A sum of squares for the Hubbard model on a graph of five sites and seven bonds

The operator cᵢσ removes an electron of spin σ, with nᵢσ = c†ᵢσcᵢσ and nᵢ = nᵢ↑ + nᵢ↓. Summing over both spins, over all sites and over the bonds 1–2, 1–3, 2–3, 2–4, 2–5, 3–4, 3–5, H = −Σ t(c†ᵢσcⱼσ + h.c.) + Σ U nᵢ↑nᵢ↓. There are N particles. Enclose the lowest eigenvalue E₀ for
  (a) t = 1; U = −2; N = 2
  (b) t = 1; U = 8; N = 2

Bounds are rounded outwards (lower ones down, upper ones up). Unless stated otherwise, percentages come from the rounded numbers as printed.

(a) The aim is to write the energy as a constant plus squares A†A, whose means cannot be negative. H is unchanged by complex conjugation, ↑ ↔ ↓ and the site permutations (1 4 5), (1 4) and (2 3). Average the ground state over the group that these generate, and write ≃ between operators that then have equal means. Then H ≃ −24c†₁↑c₂↑ − 4c†₂↑c₃↑ − 6n₁↑n₁↓ − 4n₂↑n₂↓. Take
  A₁ = 5n₂↓ + n₄↑ − 8c†₂↓c₄↓ − n₄↑n₄↓
    A₁†A₁ = 25n₂↓ + n₄↑ + 64n₄↓ + 10n₂↓n₄↑ − 64n₂↓n₄↓ − n₄↑n₄↓ − 10n₂↓n₄↑n₄↓ − (40c†₂↓c₄↓ + 8n₄↑c†₂↓c₄↓ + h.c.) ≃ 65n₁↑ + 25n₂↑ − 80c†₁↑c₂↑ − n₁↑n₁↓ − 64n₁↑n₂↑ + 10n₁↑n₂↓ − 16n₁↑c†₁↓c₂↓ − 10n₁↑n₁↓n₂↑
  A₂ = 8n₂↑ − 6n₂↓ − 5c†₂↑c₃↑ + 3c†₃↑c₂↑ − 4n₃↑n₃↓
    A₂†A₂ = 73n₂↑ + 36n₂↓ + 25n₃↑ − 96n₂↑n₂↓ − 34n₂↑n₃↑ + 16n₃↑n₃↓ − 64n₂↑n₃↑n₃↓ + 48n₂↓n₃↑n₃↓ − (40c†₂↑c₃↑ − 12n₂↓c†₂↑c₃↑ + 12n₃↓c†₂↑c₃↑ + h.c.) ≃ 134n₂↑ − 80c†₂↑c₃↑ − 80n₂↑n₂↓ − 34n₂↑n₃↑ − 16n₂↑n₂↓n₃↑
  A₃ = 2c†₄↑c₂↓ − 3c†₄↑c₄↓ (a G condition, as squares of one-body operators are called)
    A₃†A₃ = 4n₂↓ + 9n₄↓ − 4n₂↓n₄↑ − 9n₄↑n₄↓ − (6c†₂↓c₄↓ − 6n₄↑c†₂↓c₄↓ + h.c.) ≃ 9n₁↑ + 4n₂↑ − 12c†₁↑c₂↑ − 9n₁↑n₁↓ − 4n₁↑n₂↓ + 12n₁↑c†₁↓c₂↓
  A₄ = c†₂↑c₅↓ + c†₅↑c₅↓ (a G condition)
    A₄†A₄ = 2n₅↓ − n₂↑n₅↓ − n₅↑n₅↓ − (n₅↓c†₂↑c₅↑ + h.c.) ≃ 2n₁↑ − n₁↑n₁↓ − n₁↑n₂↓ − 2n₁↑c†₁↓c₂↓
  (Σn − 2) ≃ −2 + 6n₁↑ + 4n₂↑, whose mean is 0
Let W = 9A₁†A₁ + 2A₂†A₂ + 20A₃†A₃ + 48A₄†A₄ − 144(Σn − 2), and compare it with the energy term by term:
operator | coefficient in W | in 40H
c†₁↑c₂↑ | 9·(−80) + 20·(−12) = −960 | −960
c†₂↑c₃↑ | 2·(−80) = −160 | −160
n₁↑n₁↓ | 9·(−1) + 20·(−9) + 48·(−1) = −237 | −240
n₂↑n₂↓ | 2·(−80) = −160 | −160
n₂↑ | 9·25 + 2·134 + 20·4 − 144·4 = −3 | 0
n₁↑n₂↓ | 9·10 + 20·(−4) + 48·(−1) = −38 | 0
n₁↑n₁↓n₂↑ | 9·(−10) = −90 | 0
n₁↑ | 9·65 + 20·9 + 48·2 − 144·6 = −3 | 0
n₁↑c†₁↓c₂↓ | 9·(−16) + 20·12 + 48·(−2) = 0 | 0
n₁↑n₂↑ | 9·(−64) = −576 | 0
n₂↑n₂↓n₃↑ | 2·(−16) = −32 | 0
n₂↑n₃↑ | 2·(−34) = −68 | 0
1 | −144·(−2) = 288 | 0
So 40H ≃ W − 288 + 3n₁↑ + 3n₂↑ − 3n₁↑n₁↓ + 576n₁↑n₂↑ + 38n₁↑n₂↓ + 68n₂↑n₃↑ + 90n₁↑n₁↓n₂↑ + 32n₂↑n₂↓n₃↑. As ⟨W⟩ ≥ 0 and products of n's have means in [0, 1] and the other terms in [−½, ½], E₀ ≥ (−288 − 3)/40 = −7.275.

For an upper bound, fill the orbital (2, 3, 3, 2, 2) with both spins. Then γᵢⱼ = ⟨c†ᵢcⱼ⟩ for one spin is the sum of vᵢvⱼ/|v|² over the orbitals v, so γ₁₁ = γ₄₄ = γ₅₅ = 2/15, γ₂₂ = γ₃₃ = γ₂₃ = 3/10, γ₁₂ = γ₁₃ = γ₂₄ = γ₂₅ = γ₃₄ = γ₃₅ = 1/5. By Wick's theorem, ⟨nᵢnⱼ⟩ = γᵢᵢγⱼⱼ − γᵢⱼ², without the last term for opposite spins, so ⟨n₁↑n₁↓⟩ = ⟨n₄↑n₄↓⟩ = ⟨n₅↑n₅↓⟩ = 4/225, ⟨n₂↑n₂↓⟩ = ⟨n₃↑n₃↓⟩ = 9/100. This gives −24·(1/5) − 4·(3/10) = −6 from the hopping and −6·(4/225) − 4·(9/100) = −7/15 from the interaction. So ⟨H⟩ = −97/15 ≤ −6.4666.

Hence −7.275 ≤ E₀ ≤ −6.4666, a gap of 13% of the energy that the trial state gains by hopping (6). Numerically (uncertified) E₀ ≈ −6.5756, so the lower bound has 87% of the slack. Of the unrounded lower bound's slack in the ground state, in shares rounded to add up, the squares in turn hold 7%, 50%, 2%, 21%, and the leftover terms 20%.

(b) Average as before. Then H ≃ −24c†₁↑c₂↑ − 4c†₂↑c₃↑ + 24n₁↑n₁↓ + 16n₂↑n₂↓. Take
  A₁ = 3c₁↑ − 4c₃↑ + 2c₄↑ + 3c₅↑ − 3n₁↓c₁↑ − 2n₂↓c₂↑ − 4n₃↓c₃↑ − 3n₅↓c₅↑
    A₁†A₁ = 9n₁↑ + 16n₃↑ + 4n₄↑ + 9n₅↑ − 9n₁↑n₁↓ + 4n₂↑n₂↓ + 48n₃↑n₃↓ − 9n₅↑n₅↓ − (12c†₁↑c₃↑ − 6c†₁↑c₄↑ − 9c†₁↑c₅↑ + 8c†₃↑c₄↑ + 12c†₃↑c₅↑ − 6c†₄↑c₅↑ − 12n₁↓c†₁↑c₃↑ + 6n₁↓c†₁↑c₄↑ + 9n₁↓c†₁↑c₅↑ + 6n₂↓c†₁↑c₂↑ − 8n₂↓c†₂↑c₃↑ + 4n₂↓c†₂↑c₄↑ + 6n₂↓c†₂↑c₅↑ + 12n₃↓c†₁↑c₃↑ + 8n₃↓c†₃↑c₄↑ + 12n₃↓c†₃↑c₅↑ + 9n₅↓c†₁↑c₅↑ − 12n₅↓c†₃↑c₅↑ + 6n₅↓c†₄↑c₅↑ − 6n₁↓n₂↓c†₁↑c₂↑ − 12n₁↓n₃↓c†₁↑c₃↑ − 9n₁↓n₅↓c†₁↑c₅↑ − 8n₂↓n₃↓c†₂↑c₃↑ − 6n₂↓n₅↓c†₂↑c₅↑ − 12n₃↓n₅↓c†₃↑c₅↑ + h.c.) ≃ 22n₁↑ + 16n₂↑ − 64c†₁↑c₂↑ + 42c†₁↑c₄↑ − 18n₁↑n₁↓ + 52n₂↑n₂↓ + 48n₁↑c†₁↓c₂↓ − 60n₁↑c†₁↓c₄↓ − 96n₂↑c†₁↓c₂↓ + 16n₂↑c†₂↓c₃↓ + 72n₁↑n₂↑c†₁↓c₂↓ + 18n₁↑n₄↑c†₁↓c₄↓ + 16n₂↑n₃↑c†₂↓c₃↓
  A₂ = 2c†₁↑ + 4c†₂↑ + 4c†₃↑ + 3c†₄↑ + 3c†₅↑ − 4n₂↓c†₂↑ − 2n₃↓c†₃↑ − 3n₄↓c†₄↑ − 3n₅↓c†₅↑
    A₂†A₂ = 54 − 4n₁↑ − 16n₂↑ − 16n₂↓ − 16n₃↑ − 12n₃↓ − 9n₄↑ − 9n₄↓ − 9n₅↑ − 9n₅↓ + 16n₂↑n₂↓ + 12n₃↑n₃↓ + 9n₄↑n₄↓ + 9n₅↑n₅↓ − (8c†₁↑c₂↑ + 8c†₁↑c₃↑ + 6c†₁↑c₄↑ + 6c†₁↑c₅↑ + 16c†₂↑c₃↑ + 12c†₂↑c₄↑ + 12c†₂↑c₅↑ + 12c†₃↑c₄↑ + 12c†₃↑c₅↑ + 9c†₄↑c₅↑ − 8n₂↓c†₁↑c₂↑ − 16n₂↓c†₂↑c₃↑ − 12n₂↓c†₂↑c₄↑ − 12n₂↓c†₂↑c₅↑ − 4n₃↓c†₁↑c₃↑ − 8n₃↓c†₂↑c₃↑ − 6n₃↓c†₃↑c₄↑ − 6n₃↓c†₃↑c₅↑ − 6n₄↓c†₁↑c₄↑ − 12n₄↓c†₂↑c₄↑ − 12n₄↓c†₃↑c₄↑ − 9n₄↓c†₄↑c₅↑ − 6n₅↓c†₁↑c₅↑ − 12n₅↓c†₂↑c₅↑ − 12n₅↓c†₃↑c₅↑ − 9n₅↓c†₄↑c₅↑ + 8n₂↓n₃↓c†₂↑c₃↑ + 12n₂↓n₄↓c†₂↑c₄↑ + 12n₂↓n₅↓c†₂↑c₅↑ + 6n₃↓n₄↓c†₃↑c₄↑ + 6n₃↓n₅↓c†₃↑c₅↑ + 9n₄↓n₅↓c†₄↑c₅↑ + h.c.) ≃ 54 − 40n₁↑ − 60n₂↑ − 128c†₁↑c₂↑ − 42c†₁↑c₄↑ − 32c†₂↑c₃↑ + 18n₁↑n₁↓ + 28n₂↑n₂↓ + 96n₁↑c†₁↓c₂↓ + 60n₁↑c†₁↓c₄↓ + 96n₂↑c†₁↓c₂↓ + 48n₂↑c†₂↓c₃↓ − 72n₁↑n₂↑c†₁↓c₂↓ − 18n₁↑n₄↑c†₁↓c₄↓ − 16n₂↑n₃↑c†₂↓c₃↓
  A₃ = n₂↑ − 2c†₂↑c₃↑ + 4n₂↑n₂↓
    A₃†A₃ = n₂↑ + 4n₃↑ + 24n₂↑n₂↓ − 4n₂↑n₃↑ − (2c†₂↑c₃↑ + 8n₂↓c†₂↑c₃↑ + h.c.) ≃ 5n₂↑ − 4c†₂↑c₃↑ + 24n₂↑n₂↓ − 4n₂↑n₃↑ − 16n₂↑c†₂↓c₃↓
  A₄ = 2n₁↑ − 2c†₁↑c₃↑ + 3n₁↑n₁↓
    A₄†A₄ = 4n₁↑ + 4n₃↑ + 21n₁↑n₁↓ − 4n₁↑n₃↑ − (4c†₁↑c₃↑ + 6n₁↓c†₁↑c₃↑ + h.c.) ≃ 4n₁↑ + 4n₂↑ − 8c†₁↑c₂↑ + 21n₁↑n₁↓ − 4n₁↑n₂↑ − 12n₁↑c†₁↓c₂↓
  (Σn − 2) ≃ −2 + 6n₁↑ + 4n₂↑, whose mean is 0
Let W = A₁†A₁ + A₂†A₂ + 4A₃†A₃ + 12A₄†A₄ − 6(Σn − 2):
operator | in W | in 12H
c†₁↑c₂↑ | −64 − 128 + 12·(−8) = −288 | −288
c†₂↑c₃↑ | −32 + 4·(−4) = −48 | −48
n₁↑n₁↓ | −18 + 18 + 12·21 = 252 | 288
n₂↑n₂↓ | 52 + 28 + 4·24 = 176 | 192
n₂↑ | 16 − 60 + 4·5 + 12·4 − 6·4 = 0 | 0
n₁↑c†₁↓c₂↓ | 48 + 96 + 12·(−12) = 0 | 0
n₂↑c†₂↓c₃↓ | 16 + 48 + 4·(−16) = 0 | 0
n₁↑ | 22 − 40 + 12·4 − 6·6 = −6 | 0
c†₁↑c₄↑ | 42 − 42 = 0 | 0
n₁↑c†₁↓c₄↓ | −60 + 60 = 0 | 0
n₂↑c†₁↓c₂↓ | −96 + 96 = 0 | 0
n₁↑n₂↑c†₁↓c₂↓ | 72 − 72 = 0 | 0
n₁↑n₄↑c†₁↓c₄↓ | 18 − 18 = 0 | 0
n₂↑n₃↑c†₂↓c₃↓ | 16 − 16 = 0 | 0
n₂↑n₃↑ | 4·(−4) = −16 | 0
n₁↑n₂↑ | 12·(−4) = −48 | 0
1 | 54 − 6·(−2) = 66 | 0
So 12H ≃ W − 66 + 6n₁↑ + 36n₁↑n₁↓ + 48n₁↑n₂↑ + 16n₂↑n₂↓ + 16n₂↑n₃↑. Thus E₀ ≥ −11/2 = −5.5.

For an upper bound, fill the orbital (3, 4, 4, 3, 3) with both spins. Then γ₁₁ = γ₄₄ = γ₅₅ = 9/59, γ₂₂ = γ₃₃ = γ₂₃ = 16/59, γ₁₂ = γ₁₃ = γ₂₄ = γ₂₅ = γ₃₄ = γ₃₅ = 12/59. By Wick's theorem, ⟨n₁↑n₁↓⟩ = ⟨n₄↑n₄↓⟩ = ⟨n₅↑n₅↓⟩ = 81/3481, ⟨n₂↑n₂↓⟩ = ⟨n₃↑n₃↓⟩ = 256/3481. This gives −24·(12/59) − 4·(16/59) = −352/59 from the hopping and 24·(81/3481) + 16·(256/3481) = 6040/3481 from the interaction. So ⟨H⟩ ≤ −4.2309.

Hence −5.5 ≤ E₀ ≤ −4.2309, a gap of 21% of the energy that the trial state gains by hopping (5.966). Numerically E₀ ≈ −5.0403, so the upper bound has 64% of the slack. The squares hold 8%, 36%, 11%, 19%, and the leftover terms 26%.